Casimir inequalities for a spin-(½, ½, 3/2, 3/2) Heisenberg branched chain with four sites and one pendant spin per cell

Each cell n ∈ ℤ has spins aₙ, bₙ, cₙ and dₙ of lengths ½, ½, 3/2 and 3/2 (ħ = 1), and

H = Σₙ [aₙ·bₙ + 2 (aₙ·cₙ + cₙ·aₙ₊₁) + 3 bₙ·dₙ].

Bound the ground-state energy per cell, e, in exact rationals by adding angular momenta.

Bounds and percentage ranges are rounded outwards (lower ends down, upper ends up), but a fraction's decimal after ≈ is rounded to the nearest. The gap and percentages come from the printed bounds.

Averaged over n, let x = ⟨aₙ·bₙ⟩, y = ⟨aₙ·cₙ + cₙ·aₙ₊₁⟩/2 and z = ⟨bₙ·dₙ⟩, so that e = x + 4y + 3z. A block here is two groups of spins, with one coupling inside each and one between them. The pairs in a group of total length A add up to [A(A + 1) − Σs(s + 1)]/2, and groups of lengths A ≥ B have a scalar product in [−B(A + 1), AB]. A block's lowest level, averaged over its images under the lattice's symmetries, is a linear inequality on the means, and a linear program combines these.

Single bonds give x ≥ −3/4, y ≥ −5/4 and z ≥ −5/4, so e ≥ −3/4 − 5 − 15/4 = −19/2 = −9.5.

Blocks of three spins:
- b₁·(a₁ + d₁) ≥ −½×(2 + 1), so x + z ≥ −3/2 (the last optimum had −2).
- a₂·(c₁ + c₂) ≥ −½×(3 + 1), so y ≥ −1 (was −5/4).
Then e = (x + z) + 4y + 2z ≥ −3/2 − 4 − 5/2 = −8. An optimal point is x = −1/4, y = −1, z = −5/4. Such blocks of four, five or six gain nothing in x, y and z alone.

All two-group blocks of up to six among seven consecutive spins (ordered a₁, b₁, c₁, d₁, a₂, …), with 18 unknowns, stay at −8.

From above, take products of blocks in which two groups at full length are coupled to their least total spin. The projection theorem gives the moments, and a bond between blocks has their product. Periods of 1 and 2 cells were searched.
- Single spins, repeated every cell: point a₁, d₁ up and b₁, c₁ down. Then x = −1/4, y = −3/4 and z = −3/4, so e ≤ −11/2 = −5.5.
- Pairs, repeated every cell: couple c₁ with a₁ to total spin 1, pointing up, so that ⟨a₁·c₁⟩ = −5/4, ⟨cᶻ₁⟩ = 5/4 and ⟨aᶻ₁⟩ = −1/4; likewise d₁ with b₁, pointing down. Then x = −1/16, y = (−5/4 − 5/16)/2 = −25/32 and z = −5/4, so e ≤ −111/16 = −6.9375.
- Up to five spins, repeated every two cells: couple d₁ with b₁ to total spin 1, pointing up, so that ⟨b₁·d₁⟩ = −5/4, ⟨dᶻ₁⟩ = 5/4 and ⟨bᶻ₁⟩ = −1/4; likewise d₂ with b₂, pointing up; couple c₁ + c₂ (spin 3) with a₂ to total spin 5/2, pointing down, so that, for example, ⟨c₁·a₂⟩ = −1, ⟨cᶻ₁⟩ = −10/7 and ⟨aᶻ₂⟩ = 5/14; point a₁ up. Then x = (−1/8 − 5/56)/2 = −3/28, y = (−2×5/7 − 2×1)/4 = −6/7 and z = −5/4, so e ≤ −51/7 ≈ −7.2857.

Numerically, weighted clusters of 9 spins certify e ≥ −7.893 (0.4 s for the best cluster tried), and a matrix-product state of bond dimension 32 certifies e ≤ −7.805 (3 s). The gap between the rational bounds −8 and −51/7 is 0.7143, about 9.2% of |e| ≈ 7.805. By the numerical bounds, the rational lower bound's own error is 14 to 28% of that gap.

The matrix-product state has x = −0.147, y = −0.980 and z = −1.246 (uncertified). Its excess over −8, which includes its own error, is the sum of each inequality's slack times its multiplier:

inequality | slack | multiplier | product
x + z ≥ −3/2 | 0.107 | 1 | 0.107
y ≥ −1 | 0.020 | 4 | 0.080
z ≥ −5/4 | 0.004 | 2 | 0.008

These products, from the rounded means, add up to 0.195.